Exact dimer ground states of the spin-(2, 2, 1) bond-alternating diamond chain

Each cell n ∈ ℤ has spins aₙ, bₙ and cₙ of lengths 2, 2 and 1 (ħ = 1), in that order. With Tₙ = aₙ + bₙ,

H = D + λV, D = Σₙ 0.5 Tₙ², V = Σₙ [cₙ·Tₙ₊₁ + 2 cₙ·Tₙ].

Singlets on these dimers have energy 0. Bracket the range −λ₋ ≤ λ ≤ λ₊ in which no state is lower.

Bounds are rounded outwards (lower ones down, upper ones up), but values after ≈ are rounded to the nearest. Percentages come from the printed bounds.

If C is a spin, or a sum of spins, outside a dimer of total spin T, and has length at most ℓ, then −r T²/2 ≤ C·T ≤ ℓ T²/2, with r = 1 for ℓ = ½ and ℓ + 1 otherwise, the triplet being the worst case. H ≥ 0 as long as each dimer's term in D pays for its terms in λV.

For λ > 0, the terms of V, grouped by dimer, obey (cₙ₋₁ + cₙ)·Tₙ + cₙ·Tₙ ≥ −(3 + 2) Tₙ²/2, so λ₊ ≥ 1/5. H is also the sum of the translates of

0.5 T₂² + λ[c₁·T₂ + 2 c₂·T₂],

which on c₁…c₂ first turns negative at |λ| = 0.3333 for total spin 0, 0.2152 for 1, 0.5774 for 2 and 0.8734 for 3 (and no sooner for any other), so λ₊ ≥ 0.215.

Any state with ⟨λV⟩ < 0 wins once |λ| > ⟨D⟩/|⟨V⟩|. Trial states that gained little or nothing are left out. As a product state that repeats every two cells, couple a₁ with b₁ to a singlet, so that ⟨a₁·b₁⟩ = −6; couple a₂ + c₂ (spin 3) with b₂ to total spin 1, pointing down, so that ⟨a₂·b₂⟩ = −16/3, ⟨b₂·c₂⟩ = −8/3, ⟨aᶻ₂⟩ = −4/3, ⟨cᶻ₂⟩ = −2/3 and ⟨bᶻ₂⟩ = 1; point c₁ up. Per cell this has ⟨D⟩ = 1/3 and ⟨V⟩ = −5/6, so λ₊ ≤ 2/5. The best state of a finite run, with singlets and unpolarized lone spins elsewhere, gives λ₊ ≤ 1/4 on a₁b₁c₁ (total spin 0) and 0.2153 on c₁…c₂ (1). Sharing each term among its copies in a cluster, equally or optimally, gives these lower bounds on λ₊:

best cluster tried of each length | equal shares | optimized | short of 0.2153 by | time
c₁…c₂ | 0.2152 | 0.2152 | 0.046% | 0.05 s

So 0.2152 ≤ λ₊ ≤ 0.2153. The lower bound comes from the row c₁…c₂, and the upper from the finite run c₁…c₂, by separate certificates that are not printed.

For λ < 0, the terms of −V, grouped by dimer, obey −(cₙ₋₁ + cₙ)·Tₙ − cₙ·Tₙ ≥ −(2 + 1) Tₙ²/2, so λ₋ ≥ 1/3.

As a product state that repeats every cell, point a₁, b₁, c₁ up. Per cell this has ⟨D⟩ = 10 and ⟨V⟩ = 12, so λ₋ ≤ 5/6 ≈ 0.8333. Finite runs give λ₋ ≤ 1/2 on a₁b₁c₁ (total spin 2) and 1/3 on c₁…c₂ (3). So λ₋ = 1/3 exactly. The upper bound comes from the finite run c₁…c₂, by a separate certificate that is not printed.